Ground-space overlaps and the gap of a qutrit chain with a matrix-product ground state

On an infinite chain with the states |0⟩, |1⟩, |2⟩, Ω has amplitudes ⋯A(s₁)A(s₂)⋯, where
A(0) = [[0,0], [2,−2]]
A(1) = [[1,0], [−1,−1]]
A(2) = [[1,−2], [1,−1]]
In H = Σhᵢ, each h projects 2 adjacent sites on the kernel of their density matrix in Ω. Bound the bulk gap Δ.

All bounds are rounded outwards (lower ones down, upper ones up). Percentages come from the printed bounds.

The entries of A(s₁)A(s₂) give the 2-site states that occur in Ω:
(1,1): |11⟩ + |12⟩ − 4|20⟩ + 3|21⟩ − |22⟩
(1,2): −2|12⟩ + 4|20⟩ + 2|21⟩
(2,1): −4|00⟩ + 4|01⟩ − 2|10⟩ − 2|12⟩ − 2|20⟩ + 2|21⟩
(2,2): 4|00⟩ + 2|01⟩ − 2|02⟩ + 2|10⟩ + |11⟩ + 3|12⟩ + 2|20⟩ + |21⟩ − |22⟩
They span 4 of 9 dimensions. Products of length 2 span all 2×2 matrices and 3 sites have exactly 4 zero-energy states. So on any longer stretch those differ only by their end indices, and Ω is the infinite chain's only one.

Lower bounds. Let εₘ be the least nonzero level of m consecutive terms with open ends. Terms more than 1 apart commute, so their products are ≥ 0, and ‖h‖ ≤ 1. Squaring the block and adding its translates, as Knabe did, then gives Δ ≥ (mεₘ − 1)/(m − 1). Gosset and Mozgunov's weights j(m + 1 − j) on the terms give (35/32)(ε₅ − 1/7) at m = 5. A semidefinite program also finds a γ for which H² − γH splits into positive m-term pieces and positive distant products, so Δ ≥ γ.
m | largest matrix | εₘ ≥ | Knabe | Gosset–Mozgunov | unknowns in the program | γ | seconds
2 | 27 | 0.4449 | none | none | 15 | 0.0381 | 0.02
3 | 81 | 0.3747 | 0.0620 | 0.103 | 276 | 0.258 | 0.1
4 | 243 | 0.3418 | 0.1224 | 0.168 | 3003 | 0.27874 | 8
5 | 729 | 0.3235 | 0.154 | 0.197 | – | not run | 0.3

The transfer map E(X) = ΣA(s)XA(s)ᵀ is [[2,−2,−2,4], [0,−2,−2,2], [0,−2,−2,2], [6,−4,−4,6]] on X₁₁,X₁₂,X₂₁,X₂₂. From (x + 2)²x(x − 8) = 0 its top eigenvalue is λ = 8, with left eigenvector L = [[2,−1], [−1,2]] and right R = [[10,3], [3,18]]. The next in modulus is −2, so the correlation length is 0.721.

Inner products of n-site ground states are entries of Eⁿ:
E²: [[28,−12,−12,24], [12,0,0,4], [12,0,0,4], [48,−20,−20,44]]
E³: [[200,−104,−104,208], [48,−40,−40,72], [48,−40,−40,72], [360,−192,−192,376]]
E⁴: [[1648,−816,−816,1632], [528,−224,−224,464], [528,−224,−224,464], [2976,−1456,−1456,2928]]
E⁵: [[13088,−6560,−6560,13120], [3840,−2016,−2016,4000], [3840,−2016,−2016,4000], [23520,−11840,−11840,23648]]
They fix δ = ‖G_XY G_YZ − G_XYZ‖, where G projects on the zero-energy states of adjacent stretches X, Y, Z. Following Fannes, Nachtergaele and Werner, cover the chain by blocks XY of m terms, s = |X| = |Z| sites apart. Each is at least εₘ(1 − G), and those projectors add up to an operator with gap at least 1 − 2δ. Averaging over the s placements gives Δ ≥ (s/m)εₘ(1 − 2δ):
2+1+2 sites: δ ≤ 0.522, no bound
2+2+2 sites: δ ≤ 0.181, Δ ≥ (2/3)·0.3747·0.638 ≥ 0.159
3+2+3 sites: δ ≤ 0.171, Δ ≥ (3/4)·0.3418·0.658 ≥ 0.168
3+3+3 sites: δ ≤ 0.0593, Δ ≥ (3/5)·0.3235·0.8814 ≥ 0.171
Nachtergaele's martingale method instead sorts an excitation by the leftmost site Z at which it leaves the ground space. If YZ has n sites and m terms, X is infinite and δ√n < 1, then Δ ≥ εₘ(1 − δ√n)²/m:
∞+2+1 sites: δ ≤ 0.179, δ√3 ≤ 0.311, Δ ≥ 0.4449·0.689²/2 ≥ 0.105
∞+3+1 sites: δ ≤ 0.0628, δ√4 ≤ 0.126, Δ ≥ 0.3747·0.874²/3 ≥ 0.0954
∞+4+1 sites: δ ≤ 0.0202, δ√5 ≤ 0.046, Δ ≥ 0.3418·0.954²/4 ≥ 0.0777
∞+5+1 sites: δ ≤ 0.00622, δ√6 ≤ 0.016, Δ ≥ 0.3235·0.984²/5 ≥ 0.0626

One site has density matrix [[88,9,7], [9,57,−6], [7,−6,55]]/200. A single mode Σₓe^(ikx)(Oₓ − ⟨O⟩)Ω is orthogonal to Ω, so Δ is at most its energy f/S, where f and S are the Fourier sums over all x of ⟨O₀†HOₓ⟩ and of the connected Cₓ = ⟨O₀†Oₓ⟩. Cₓ and S come from unrounded values:
O | ⟨O⟩ | C₀, C₁, C₂ | f | k | S | Δ ≤
|0⟩⟨0| | 11/25 | 154/625, 33/1250, −143/5000 | 376/1575 + 0.141 cos k | 2π/3 | 0.276 | 0.610
|0⟩⟨1| | 9/200 | 0.283, 19/40000, −39/10000 | 0.365 + 0.0108 cos k | 2π/3 | 0.288 | 1.25
|0⟩⟨2| | 7/200 | 0.274, −49/40000, 0.00565 | 0.3584 + (46/1575) cos k | π | 0.2909 | 1.14
|1⟩⟨0| | 9/200 | 0.438, 19/40000, −39/10000 | 0.502 + 0.0452 cos k | π | 137/320 | 1.07
|1⟩⟨1| | 57/200 | 0.204, −41/625, 61/2500 | 0.181 − 0.00349 cos k | π | 0.407 | 0.454
|1⟩⟨2| | −3/100 | 0.274, −0.0303, 0.00785 | 0.466 − 0.0357 cos k | π | 0.357 | 1.41
|2⟩⟨0| | 7/200 | 0.439, −49/40000, 0.00565 | 0.478 + (339/4400) cos k | π | 0.456 | 0.880
|2⟩⟨1| | −3/100 | 0.284, −0.0303, 0.00785 | 0.471 − (267/8800) cos k | π | 529/1440 | 1.37
|2⟩⟨2| | 11/40 | 319/1600, −3/50, 3/200 | 0.1788 − (139/5600) cos k | π | 23/64 | 0.567
Optimizing a plane wave of one tensor that replaces the A's on 1, 2, 3, 4, 5 sites (8, 24, 72, 216, 648 parameters, 2 s) gives Δ ≤ 0.295, 0.27911, 0.27892, 0.27891, 0.27891 at k = π.

So 0.27874 ≤ Δ ≤ 0.27891, a width of 0.061% of the upper bound. Overlapping blocks reach 61% of the upper bound, and the martingale method 38%.